How much do the electrons of Cf⁸⁺ repel?

The californium ion Cf⁸⁺ has 90 electrons and a fixed nucleus, with H = Σᵢ(−½∇ᵢ² − 98/rᵢ) + W (continuum, nonrelativistic, atomic units), where W sums 1/rᵢⱼ over 4005 pairs. Bound ⟨W⟩ and ⟨Σ1/rᵢ⟩ in an exact ground state, of energy E.

Bounds are rounded outwards (lower ones down, upper ones up). The gap and percentages come from the printed numbers.

The Hartree–Fock determinant [Xe] 4f¹⁴ 5d¹⁰ 5f⁷ 6s² 6p³ ¹¹S gives E ≤ −29801. So for any number t, a lower bound L on H + tW gives, in the ground state, t⟨W⟩ ≥ L − E ≥ L + 29801. Smearing the 90 electrons to Gaussians of width s lowers their repulsion, and their difference from a screening charge (charges q shaped like exp(−r²/a²)) has a positive Coulomb energy. Dropping that square gives Onsager's inequality W ≥ Σᵢu(rᵢ) − D, with u(r) = maxₛ[Σq erf(r/√(a² + s²))/r − 1/(√(2π)s)] and D = ΣΣqq′/√(π(a² + a′²)). That leaves independent electrons, whose lowest levels we add up. At t = 0, (q, a) = (3.5, 0.021), (13.6, 0.074), (35.6, 0.22), (36.7, 0.67) gives D ≤ 11160.44 (the unrounded sum of self-energies near 233, 997, 2298, 802 and cross terms near 698, 636, 216, 2354, 836, 2091). At a few radii, with one term for each Gaussian and the smeared electron's self-energy last, adding the terms as rounded:

r | best s | u(r) | screened charge 98 − ru
0.01 | 0.011 | 157 + 204 + 182 + 62 − 36 = 569 | 92.3
0.03 | 0.016 | 104 + 193 + 181 + 62 − 25 = 515 | 82.6
0.1 | 0.035 | 35.0 + 124.6 + 168.9 + 61.3 − 11.4 = 378.4 | 60.2
0.3 | 0.082 | 11.7 + 45.3 + 110.3 + 57.5 − 4.9 = 219.9 | 32.0
1 | 0.29 | 3.50 + 13.60 + 35.60 + 34.76 − 1.38 = 86.08 | 11.9
3 | 1.2 | 1.17 + 4.53 + 11.86 + 12.21 − 0.33 = 29.44 | 9.7

Lower bounds on the filled levels of −½∇² − 98/r + u are 1s² −4247.98, 2s² −755.53, 2p⁶ −734.81, 3s² −199.40, 3p⁶ −188.65, 3d¹⁰ −168.02, 4s² −55.97, 4p⁶ −50.78, 4d¹⁰ −40.89, 4f¹⁴ −27.03, 5s² −15.78, 5p⁶ −13.63, 5d¹⁰ −9.76, 6s² −5.61, 5f¹⁰ −5.08, so E ≥ −19103.68 − 11160.44 ≥ −30265. That gap, 464 or 1.6% of the upper bound's size, gets divided by t, so t can't be small, while a large t distorts the atom.

The ground state's kinetic energy is |E| (virial theorem), so rescaling it gives the sharper 2|E| − t⟨W⟩ ≤ 2√(|E||L|). As |E| − √(|E||L|) grows with |E| here, 29801 may stand for |E|. The table shows both versions.

t | L | ⟨W⟩, plain | ⟨W⟩, rescaled
−1 | −44179 | ≤ 14378 | ≤ 12968
−0.7 | −39354 | ≤ 13648 | ≤ 12701
−0.5 | −36436 | ≤ 13270 | ≤ 12604
−0.3 | −33767 | ≤ 13220 | ≤ 12808
−0.2 | −32529 | ≤ 13640 | ≤ 13342
−0.15 | −31936 | ≤ 14234 | ≤ 13988
−0.07 | −31023 | ≤ 17458 | ≤ 17282
0.07 | −29551 | ≥ 3571 | ≥ 3578
0.15 | −28791 | ≥ 6733 | ≥ 6791
0.2 | −28345 | ≥ 7280 | ≥ 7371
0.3 | −27519 | ≥ 7606 | ≥ 7758
0.5 | −26117 | ≥ 7368 | ≥ 7610
0.7 | −25032 | ≥ 6812 | ≥ 7109

At t = −0.5, with u and D multiplied by 0.5, (q, a) = (2.3, 0.017), (9.9, 0.054), (31.3, 0.15), (46.3, 0.37) gives 0.5D ≤ 7376.89 (the unrounded sum of self-energies near 62.1, 362, 1303, 1156 and cross terms near 227, 269, 162, 1097, 692, 2048) and, per electron, the lower bounds 1s² −4480.94, 2s² −938.81, 2p⁶ −927.15, 3s² −334.86, 3p⁶ −328.20, 3d¹⁰ −315.45, 4s² −154.01, 4p⁶ −150.27, 4d¹⁰ −143.13, 4f¹⁴ −133.10, 5s² −85.48, 5p⁶ −83.43, 5d¹⁰ −79.55, 5f¹² −74.26, so H + tW ≥ −29058.32 − 7376.89 ≥ −36436. Hence ⟨W⟩ ≤ 2(29801 − √(29801 × 36436))/(−0.5) ≤ 12604.

At t = 0.3, with u and D multiplied by 1.3, (q, a) = (4.2, 0.023), (17.1, 0.09), (36.1, 0.3), (18.9, 1) gives 1.3D ≤ 10832.64 (the unrounded sum of self-energies near 398, 1685, 2253, 185 and cross terms near 1134, 739, 116, 2891, 472, 959) and, per electron, the lower bounds 1s² −4158.23, 2s² −693.42, 2p⁶ −667.92, 3s² −161.48, 3p⁶ −148.97, 3d¹⁰ −125.09, 4s² −33.41, 4p⁶ −28.02, 4d¹⁰ −18.02, 4f¹⁴ −4.68, 5s² −4.45, 5p⁶ −2.73, 5d¹⁰ −0.09, 6s² −0.03, 6p⁶ −0.01, 7s² −0.01, 8s² −0.01, so H + tW ≥ −16685.50 − 10832.64 ≥ −27519. Hence ⟨W⟩ ≥ 2(29801 − √(29801 × 27519))/0.3 ≥ 7758.

So 7758 ≤ ⟨W⟩ ≤ 12604, around the determinant's 10736. The width is 45% of that value and 10 times the energy gap, and rescaling removed 14% of the plain interval. The virial theorem also gives 98⟨Σ1/rᵢ⟩ = ⟨W⟩ + 2|E|, so ⟨Σ1/rᵢ⟩ is between (7758 + 59602)/98 ≥ 687 and (12604 + 60530)/98 ≤ 747. The determinant has 2 × 97.4 + 2 × 23.2 + 6 × 23.2 + 2 × 9.2 + 6 × 9.1 + 10 × 9.1 + 2 × 4.2 + 6 × 4.1 + 10 × 4.0 + 14 × 3.8 + 2 × 2.0 + 6 × 1.9 + 10 × 1.7 + 7 × 1.4 + 2 × 0.9 + 3 × 0.9 ≈ 717, subshell by subshell. The ratio of repulsion to nuclear attraction, ⟨W⟩/(⟨W⟩ + 2|E|), lies between 0.113 and 0.175.